Lower bounds from smaller clusters, for charges (−1, −1, −1, +4, −1) of masses (10, 5, 5, 1.5, 1) in a plane

Five point charges move in a continuous plane, with H = Σ pᵢ²/2mᵢ + Σᵢ<ⱼ qᵢqⱼ/rᵢⱼ and ħ = 1. Particles 1 to 5 have charges −1, −1, −1, +4, −1 and masses 10, 5, 5, 1.5, 1. E is the bottom of the spectrum, at zero total momentum, with identical particles symmetric in space. Labels such as 14 name groups of particles. Bound E by splitting H.

Bounds are rounded outwards (lower ones down, upper ones up), with each ν in the sums over pairs rounded down. Gaps, and percentages of them, come from the printed numbers.

If H is split into pieces, E is at least the sum of their ground energies. An attraction −g/r with kinetic energy νk²/2, where the momentum k is conjugate to the separation, has the ground energy −2g²/ν. An isolated pair has ν = 1/mᵢ + 1/mⱼ:
attracting pairs | g | ν | energy alone
14 | 4 | 23/30 | −41.74
24, 34 | 4 | 13/15 | −36.92
45 | 4 | 5/3 | −19.2

Drop the repulsions (12, 13, 15, 23, 25, 35) and divide each particle's kinetic energy equally among its attractions. Rounded down, the pairs get ν₁₄ = 4/15; ν₂₄ = ν₃₄ = 11/30; ν₄₅ = 7/6, so E ≥ −2[16/(4/15) + 2 × 16/(11/30) + 16/(7/6)] ≥ −321.98. Better, particle 4 gives 0.44 to 14, 0.28 to 24 and 0.28 to 34. Then ν₁₄ = 0.3933; ν₂₄ = ν₃₄ = 0.3866; ν₄₅ = 1, and E ≥ −2[16/0.3933 + 2 × 16/0.3866 + 16/1] ≥ −278.91.

At zero total momentum p₁ can be eliminated, and any combination Σcₙpₙ with cⱼ − cᵢ = 1 (and c₁ = 0) is conjugate to the separation of i and j. A semidefinite program picks
k₁₄ = 0.456p₂ + 0.456p₃ + p₄ + 0.419p₅, ν₁₄ = 0.529
k₂₄ = −0.566p₂ + 0.015p₃ + 0.434p₄ − 0.011p₅, ν₂₄ = 0.592
k₃₄ = 0.015p₂ − 0.566p₃ + 0.434p₄ − 0.011p₅, ν₃₄ = 0.592
k₄₅ = −0.004p₂ − 0.004p₃ − 0.104p₄ + 0.896p₅, ν₄₅ = 1.252
To three decimals, Σνk² is 0.3p₂² + 0.3p₃² + 0.766p₄² + 1.098p₅² + 0.2p₂·p₃ + 0.2p₂·p₄ + 0.2p₂·p₅ + 0.2p₃·p₄ + 0.2p₃·p₅ + 0.199p₄·p₅, and twice the kinetic energy is 0.3p₂² + 0.3p₃² + 0.767p₄² + 1.1p₅² + 0.2p₂·p₃ + 0.2p₂·p₄ + 0.2p₂·p₅ + 0.2p₃·p₄ + 0.2p₃·p₅ + 0.2p₄·p₅. Unrounded, the latter minus the former is positive semidefinite. So E ≥ −2[16/0.529 + 2 × 16/0.592 + 16/1.252] ≥ −194.16.

A triple can also keep part of a repulsion. Each takes a positive part of the kinetic form, which fixes its three ν (rounded here, with their shares of the isolated values; the rest of each is spent in triples that lack that pair). Its energy is at least inf (hφ)/φ for its Hamiltonian h and any φ > 0 (Barta). Here log φ is a polynomial of 255 terms in compactified distances, and Bernstein expansions verify the infimum. With optimized shares:
124 (and likewise 134): potential −1.74/r₁₄ − 1.92/r₂₄ + 1/r₁₂, with ν₁₄ = 0.2991 (39%), ν₂₄ = 0.3730 (43%), ν₁₂ = 0.0811 (27%). Its pair 14 alone would have −20.24, and the triple is above −32.574.
145: potential −0.52/r₁₄ − 1.36/r₄₅ + 1/r₁₅, with ν₁₄ = 0.08137 (11%), ν₄₅ = 0.46374 (28%), ν₁₅ = 0.26642 (24%). Its pair 45 alone would have −7.977, and the triple is above −8.082.
234: potential −1.52/r₂₄ − 1.52/r₃₄ + 1/r₂₃, with ν₂₄ = 0.2780 (32%), ν₃₄ = 0.2780 (32%), ν₂₃ = 0.0862 (22%). Its pair 24 alone would have −16.62, and the triple is above −24.716.
245 (and likewise 345): potential −0.56/r₂₄ − 1.32/r₄₅ + 1/r₂₅, with ν₂₄ = 0.09754 (11%), ν₄₅ = 0.46165 (28%), ν₂₅ = 0.29639 (25%). Its pair 45 alone would have −7.549, and the triple is above −7.663.
So E ≥ −2 × 32.574 − 8.082 − 24.716 − 2 × 7.663 ≥ −113.28.

From above, 300 correlated Gaussians give E ≤ −104.18, in ball arithmetic. Relative to that energy:
pieces | E ≥ | gap | seconds
pairs, equal shares | −321.98 | 209% | –
pairs, tuned shares | −278.91 | 168% | –
pairs, mixed momenta | −194.16 | 86% | 0.04
triples | −113.28 | 8.7% | 250
Thus −113.28 ≤ E ≤ −104.18, from the row for triples. Triples close 90% of the gap that pairs leave.

The rest is uncertified. The triples' own trial energies add up to −111.69, so up to about 17% of their gap comes from bounding them, and the rest from the splitting. With the repulsions dropped, the best triples would give about −187. In the Gaussian state the repulsion is 29.0 (12, 13), 4.50 (15), 12.7 (23) and 8.66 (25, 35), or 61% of the pairs' gap of 89.98. Each triple's mean in that state exceeds its bound. The last column is the loss, relative to |E|, of the best splitting without that triple and its copies.
triple | mean | excess, over all copies | loss without it
124 (×2) | −30.475 | 4.198 | 34%
145 | −7.200 | 0.882 | 5.5%
234 | −22.419 | 2.297 | 13%
245 (×2) | −6.806 | 1.714 | 11%

The relaxations' optimal ⟨1/r⟩, beside the Gaussian state's:
pairs | coupling | pairs' optimum | triples' optimum | Gaussians
12, 13 | +1 | dropped | 13 | 14.5
14 | −4 | 30.2 | 23 | 22.6
15 | +1 | dropped | 4.5 | 4.50
23 | +1 | dropped | 11 | 12.7
24, 34 | −4 | 27.0 | 19 | 19.1
25, 35 | +1 | dropped | 4.1 | 4.33
45 | −4 | 12.8 | 6.4 | 4.95